Casimir bounds for Fe₅ as a sulfide-bridged cubane with a dangling site

Sites 1, 2, 3 are Fe²⁺ (s = 2); sites 4, 5 are Fe³⁺ (s = 5/2). H = Σ J Sᵢ·Sⱼ over 7 bonds (model values, cm⁻¹):
J = 200 on 4–5
J = 150 on 1–4, 2–4, 3–4
J = 100 on 1–2, 1–3, 2–3
Bound E₀, the lowest of its 4500 energies, by splitting H into solvable pieces.

Bounds are rounded outwards (lower ones down, upper ones up). Gaps, the slack and its shares come from the printed numbers.

If H is a sum of pieces, E₀ is at least the sum of their lowest eigenvalues. S(A) sums the spins on the sites A, so S(A)² = Σ s(s+1) + 2Σ Sᵢ·Sⱼ. Two such spins of sizes a and b, coupled to c (written a ⊗ b → c), have S(A)·S(B) = [c(c+1) − a(a+1) − b(b+1)]/2. Images are under the 6 symmetries generated by (2 3) and (1 2).

Minimizing each bond, E₀ ≥ −3×100×2×(2 + 1) − 3×150×2×(5/2 + 1) − 200×(5/2)×(5/2 + 1) = −6700. That would need S₄·S(1,2,3,5) = −3×7 − 8.75 = −29.75, below its minimum −23.75.

A star is a site with some of its neighbours. A linear program shares the couplings among stars:
  125 S₄·S(1,2,3,5) ≥ −125×(5/2)×(17/2 + 1) = −2968.75
  50 S₁·S(2,3) ≥ −50×2×(4 + 1) = −500; likewise S₂·S(1,3) and S₃·S(1,2)
  25 S₄·S(1,5) ≥ −25×(5/2)×(9/2 + 1) = −343.75; likewise S₄·S(2,5) and S₄·S(3,5)
Pairs in several pieces get their full J: 2×50 = 100 on 1–2; 125 + 25 = 150 on 1–4; 125 + 3×25 = 200 on 4–5 (and pairs equivalent by symmetry). So E₀ ≥ −2968.75 − 3×500 − 3×343.75 = −5500. No weights do better: ⟨Sᵢ·Sⱼ⟩ = −5 on 1–2, 1–3, 1–4, 2–3, 2–4, 3–4; −8.75 on 4–5 obeys all such inequalities at this energy. But it makes S(1,2,3,4)² = 26.75 + 2×(−6×5) = −33.25, below its minimum 0.75.

Adding triangles and tetrahedra:
  50 S(1,2,3,4)² ≥ 50×(1/2)×(3/2) = 37.5
  50 S₄·S(1,5) ≥ −50×(5/2)×(9/2 + 1) = −687.5; likewise S₄·S(2,5) and S₄·S(3,5)
  50 S₄·S₅ ≥ −50×(5/2)×(5/2 + 1) = −437.5
Pairs in several pieces get their full J: 100 + 50 = 150 on 1–4; 4×50 = 200 on 4–5 (and pairs equivalent by symmetry). Subtract the squares' s(s+1) terms, 150×6 + 50×8.75 = 1337.5. So E₀ ≥ 37.5 − 3×687.5 − 437.5 − 1337.5 = −3800. Bicliques such as S(1,2)·S(3,4) gain nothing.

S(A)², S(B)² and S(A)·S(B) commute, so mixed pieces are solvable too, bonded or not:
  150 S₄·S(1,2,3,5) + 30 S(1,2,3,5)² is least at 5/2 ⊗ 11/2 → 3: 150×(−16.25) + 30×35.75 = −1365
  −60 S₅·S(1,2,3) + 20 S(1,2,3)² is least at 5/2 ⊗ 3 → 11/2: −60×7.5 + 20×12 = −210
  50 S₄·S₅ ≥ −50×(5/2)×(5/2 + 1) = −437.5
Pairs in several pieces get their full J: 60 + 40 = 100 on 1–2; 60 − 60 = 0 on 1–5; 150 + 50 = 200 on 4–5. Subtract the squares' s(s+1) terms, 30×8.75 + 150×6 = 1162.5. So E₀ ≥ −1365 − 210 − 437.5 − 1162.5 = −3175.

Any state's mean energy bounds E₀ from above. A collinear state with 2, 4 down frustrates 1–3, 2–4 and gives −1250 − 2×750 − 2×400 + 400 + 750 = −2400. In a coupled state Sᵢ acts as gᵢS(A) (projection theorem), with g = 1 at first. Joining A to B adds the energy K times the product S(A)·S(B), where K = Σ J gᵢgⱼ over the bonds between them:
  Align S(1,2) to 4: g = 1/2, inner bonds 100×4 = 400.
  S(1,2) with S₃, 4 ⊗ 2 → 3: product (12 − 20 − 6)/2 = −7, K = 2×100×(1/2) = 100, energy −700; g scales by (20 − 7)/12 = 13/12 and −1/12.
  S(1,2,3) with S₅, 3 ⊗ 5/2 → 11/2: product (35.75 − 12 − 8.75)/2 = 7.5, K = 0, energy 0; g scales by (12 + 7.5)/35.75 = 6/11 and 5/11.
  S(1,2,3,5) with S₄, 11/2 ⊗ 5/2 → 3: product (12 − 35.75 − 8.75)/2 = −16.25, K = 2×150×(13/44) + 150×(−1/22) + 200×(5/11) = 1900/11, energy −30875/11.
So E₀ ≤ 400 − 700 − 30875/11 = −34175/11, with S = 3.

method | certified E₀ | relative gap to −3112.6
7 bonds | ≥ −6700.0 | 115%
+ 23 stars | ≥ −5500.0 | 77%
+ 5 triangles and tetrahedra | ≥ −3800.0 | 22%
+ 3 bicliques | ≥ −3800.0 | 22%
3 pieces as above | ≥ −3175.0 | 2.0%
SDP, ⟨O†O⟩ ≥ 0 for O linear in the spins (4 moments, <0.1 s) | ≥ −3634.4 | 17%
SDP, O quadratic (20 moments, <0.1 s) | ≥ −3114.2 | 0.051%
collinear | ≤ −2400.0 | 23%
coupled | ≤ −3106.8 | 0.19%
diagonalization (blocks ≤ 85, <0.1 s) | −3112.7 to −3112.6 | 0

Uncertified ⟨Sᵢ·Sⱼ⟩, averaged over images, in one of the degenerate ground states (coupled state in brackets): −1.00 (−1.00) on 1–2, −2.87 (−2.95) on 1–4, −7.60 (−7.39) on 4–5. The last split's slack, −3112.6 + 3175 = 62.4, divides among its pieces by how far their means in that state (from unrounded correlations) exceed their minima:
piece | mean | minimum | share with images
50 S₄·S₅ | −380.2 | −437.5 | 92%
150 S₄·S(1,2,3,5) + 30 S(1,2,3,5)² | −1362.0 | −1365 | 5%
−60 S₅·S(1,2,3) + 20 S(1,2,3)² | −208.0 | −210 | 3%

Diagonalization finds S = 3 for the ground state. It puts other total spins, led by 4, above −3079.3, so at least 33.3 cm⁻¹ higher.